Ising triangular-lattice fragment of five spins with a uniform cavity mode

With Pauli matrices X, Y, Z, and no cut-off on the quanta, whose energy is the unit,
H = h + a†a + gV(a + a†), g = 0.2,
h = X₁ + X₂ + X₃ + X₄ + X₅ + 0.5(Z₁Z₂ + Z₂Z₃ + Z₂Z₅ + Z₃Z₄ + Z₃Z₅),
V = Z₁ + Z₂ + Z₃ + Z₄ + Z₅.
Enclose the lowest energy E.

Bounds are rounded outwards (lower ones down, upper ones up). Gaps come from the printed numbers.

h has the lowest level −5.2731. With |A|² = A†A, dropping |a + gV|² leaves h − 0.04V² ≥ −5.416, where
V² = 5 + 2(Z₁Z₂ + Z₁Z₃ + Z₁Z₄ + Z₁Z₅ + Z₂Z₃ + Z₂Z₄ + Z₂Z₅ + Z₃Z₄ + Z₃Z₅ + Z₄Z₅).
The bound ignores the commutators
C = [h, V] = −2i(Y₁ + Y₂ + Y₃ + Y₄ + Y₅),
D = [V, C] = −4(X₁ + X₂ + X₃ + X₄ + X₅),
C†C = 20 + 8(Y₁Y₂ + Y₁Y₃ + Y₁Y₄ + Y₁Y₅ + Y₂Y₃ + Y₂Y₄ + Y₂Y₅ + Y₃Y₄ + Y₃Y₅ + Y₄Y₅).

Eigenstates have ⟨[H, Va]⟩ = ⟨(C − V)a − gV²⟩ = 0. Adding cg times this and its adjoint turns the square into |a + g(1 − c)V − gcC|², and leaves h − g²[(1 + c²)V² − c(1 − c)D + c²C†C]. Its lowest level, a lower bound on E for any c, is at least −5.359 at c = 0.1, −5.345 at 0.15, −5.341 at 0.2, −5.347 at 0.25 and −5.363 at 0.3 (near the best of eleven values tried, 20 ms in all). For c = 0.2 the operator is
h − 0.0416V² + 0.0064D − 0.0016C†C = −0.24 + 0.9744(X₁ + X₂ + X₃ + X₄ + X₅) − 0.0128(Y₁Y₂ + Y₁Y₃ + Y₁Y₄ + Y₁Y₅ + Y₂Y₃ + Y₂Y₄ + Y₂Y₅ + Y₃Y₄ + Y₃Y₅ + Y₄Y₅) + 0.4168(Z₁Z₂ + Z₂Z₃ + Z₂Z₅ + Z₃Z₄ + Z₃Z₅) − 0.0832(Z₁Z₃ + Z₁Z₄ + Z₁Z₅ + Z₂Z₄ + Z₄Z₅).

The adiabatic bound works with the coordinate q = (a + a†)/2 instead. The zero-point energy of an oscillator of frequency κ gives a†a ≥ (1 − κ²)q² − (1 − κ)/2, and what is left can be minimized at each q. The lowest level of h + 0.4qV is concave in q, so it lies above its chords, and its slope is at most 2 in size. At q = 0, ±0.2, …, ±1.2 it is at least −5.274, −5.282, −5.306, −5.347, −5.404, −5.476, −5.563. With κ = 0.7 the worst piece is −5.274 − 0.04q + 0.51q² − 0.15, at q ≈ 0.039, so E ≥ −5.425. A finer and wider grid gives −5.334 at κ = 0.88, and a coherent state at q = 0 gives E ≤ −5.273.

Ritz gives −5.3098 with 1 quantum, −5.31187 with 2 and −5.3120087 with 4. From below, E ≥ x if every 32×32 pivot Fₙ = h + n − x − (n + 1)g²VFₙ₊₁⁻¹V is positive, where a completed square shows Fₙ ≥ n/2 for large n. With that and Ritz at 16 quanta, E is in [−5.3120091, −5.3120090] (60 ms). Relative to the shift from h's level (≈ 0.0389) the gaps are 267% (square), 75% (commutator) and 57% (adiabatic).

uncertified means | h | V² | D | C†C
lowest level at c = 0 | −5.27 | 3.74 | 19.20 | 25.67
at c = 0.2 | −5.27 | 3.64 | 19.14 | 26.27
Ritz state, with ⟨a†a⟩ ≈ 0.013 | −5.24 | 3.55 | 18.99 | 27.63

As g varies, with the lower bounds on the left:
g | square | commutator (c) | adiabatic (κ) | E | coherent state
0.05 | −5.282 | −5.278 (0.2) | −5.277 (0.993) | [−5.276, −5.275] | −5.273
0.1 | −5.308 | −5.290 (0.2) | −5.289 (0.97) | [−5.283, −5.282] | −5.273
0.15 | −5.352 | −5.310 (0.2) | −5.304 (0.94) | [−5.295, −5.294] | −5.273
0.2 | −5.416 | −5.341 (0.2) | −5.334 (0.88) | [−5.313, −5.312] | −5.273
0.3 | −5.617 | −5.438 (0.2) | −5.410 (0.75) | [−5.369, −5.368] | −5.273
0.4 | −5.964 | −5.619 (0.2) | −5.553 (0.45) | [−5.477, −5.476] | −5.273